Dicke model of 50 qubits

N = 50 qubits with Pauli matrices X, Y, Z couple to an untruncated mode through q = a + a† and y = ΣXᵢ/√N. In units of a's quantum,
H = a†a + 0.125ΣZᵢ + 0.2qy.
Enclose the ground energy E over all spin sectors, and ⟨q²⟩.

Bounds and percentage ranges are rounded outwards (lower ends down, upper ends up), and product states' energies are rounded up. Gaps and percentage errors come from the printed numbers.

With |A|² = A†A, a†a = |a − a†|²/4 + q²/4 − 1/2, so the commuting coordinates x = (q, y) have the potential xᵀKx/4, with K = [1, 0.4; 0.4, 0]. The qubits' splitting is Δ = 0.25. If their total spin were an oscillator (Holstein–Primakoff), the squared frequencies would be the eigenvalues of diag(1, 0.25)(K + diag(0, 0.25)), so z² − 1.0625z + 0.0225 = 0 and z ≈ 0.0216, 1.04. The unrounded roots estimate E as (Σ√z − 1.25)/2 − 6.25 ≈ −6.291369. A product state with ⟨X⟩ = 0, and each mode in its best Gaussian state, gives E ≤ −6.250000. Ritz's method on 3321 permutation-symmetric states about it gives E ≤ −6.290920, a gain of C ≈ 0.0409.

From below, subtract |A|²/4 for one operator A on each mode and each qubit, as if the ground state were a Gaussian in x.
For a: A = (a − a†) + 0.985q + 0.342y. Its commutator leaves (0.985 − 1)/2 = −0.0075.
For a qubit: A = −icY + 0.504(X − y/√50) + (0.17q + 0.37y)/√50. Its own X has the weight 0.504 + (0.37 − 0.504)/50 = 0.50132, so c = 0.25/0.50132 ≈ 0.4986835 makes the commutator supply 0.125Z. In the sum over the group, Σ(X − y/√N)² = N − y² and its cross terms cancel, so the group costs 50(c² + 0.504²)/4 ≤ 6.283766.
Let W's rows be the linear forms in x that end each A. What is left of K is
K + diag(0, 0.504²) − WᵀW = [0.000875, 0.00023; 0.00023, 0.000152].
That is positive semidefinite, with the nonzero pivots 8.8e-4, 9.2e-5, so E ≥ −0.0075 − 6.283766 = −6.291266.

With more digits, and with parts of W left out:
restriction | lower bound | gap/C | time
no x in the mode's A (adiabatic) | −6.751 | 11 | 9 ms
W diagonal | −6.553 | 6.4 | 9 ms
no q in the qubits' A | −6.2996 | 0.21 | 9 ms
no y in the mode's A | −6.445 | 3.8 | 10 ms
no restriction | −6.290995 | 0.0018 | 9 ms
The oscillator estimate is too low by 0.91% to 1.1% of C.

Re-optimized squares give H + 0.01q² ≥ −6.279125 and H − 0.01q² ≥ −6.303303. Subtracting E ≤ −6.29092 and dividing shows 1.1795 ≤ ⟨q²⟩ ≤ 1.2383 in the ground state, where a's vacuum has 1.

With one thing changed, and C taken afresh in each row:
change | product state's ⟨X⟩ | its energy | oscillator estimate | E | gap/C
mode–qubit couplings × 0.25 | 0 | −6.2500000 | −6.2520237 | [−6.2520235, −6.2520232] | 1.5e-4
× 0.5 | 0 | −6.2500000 | −6.2584050 | [−6.2583968, −6.2583958] | 1.2e-4
× 0.75 | 0 | −6.2500000 | −6.2703307 | [−6.2702704, −6.2702630] | 3.7e-4
× 1.5 | 0.72 | −6.670 | unstable | [−6.751, −6.709] | 1.1
× 2 | 0.921 | −9.220 | unstable | [−9.269, −9.236] | 2.1
each N × 4 | 0 | −25.000000 | −25.041369 | [−25.041275, −25.041252] | 5.6e-4
each N × 20 | 0 | −125.0000000 | −125.0413691 | [−125.0413524, −125.0413455] | 1.7e-4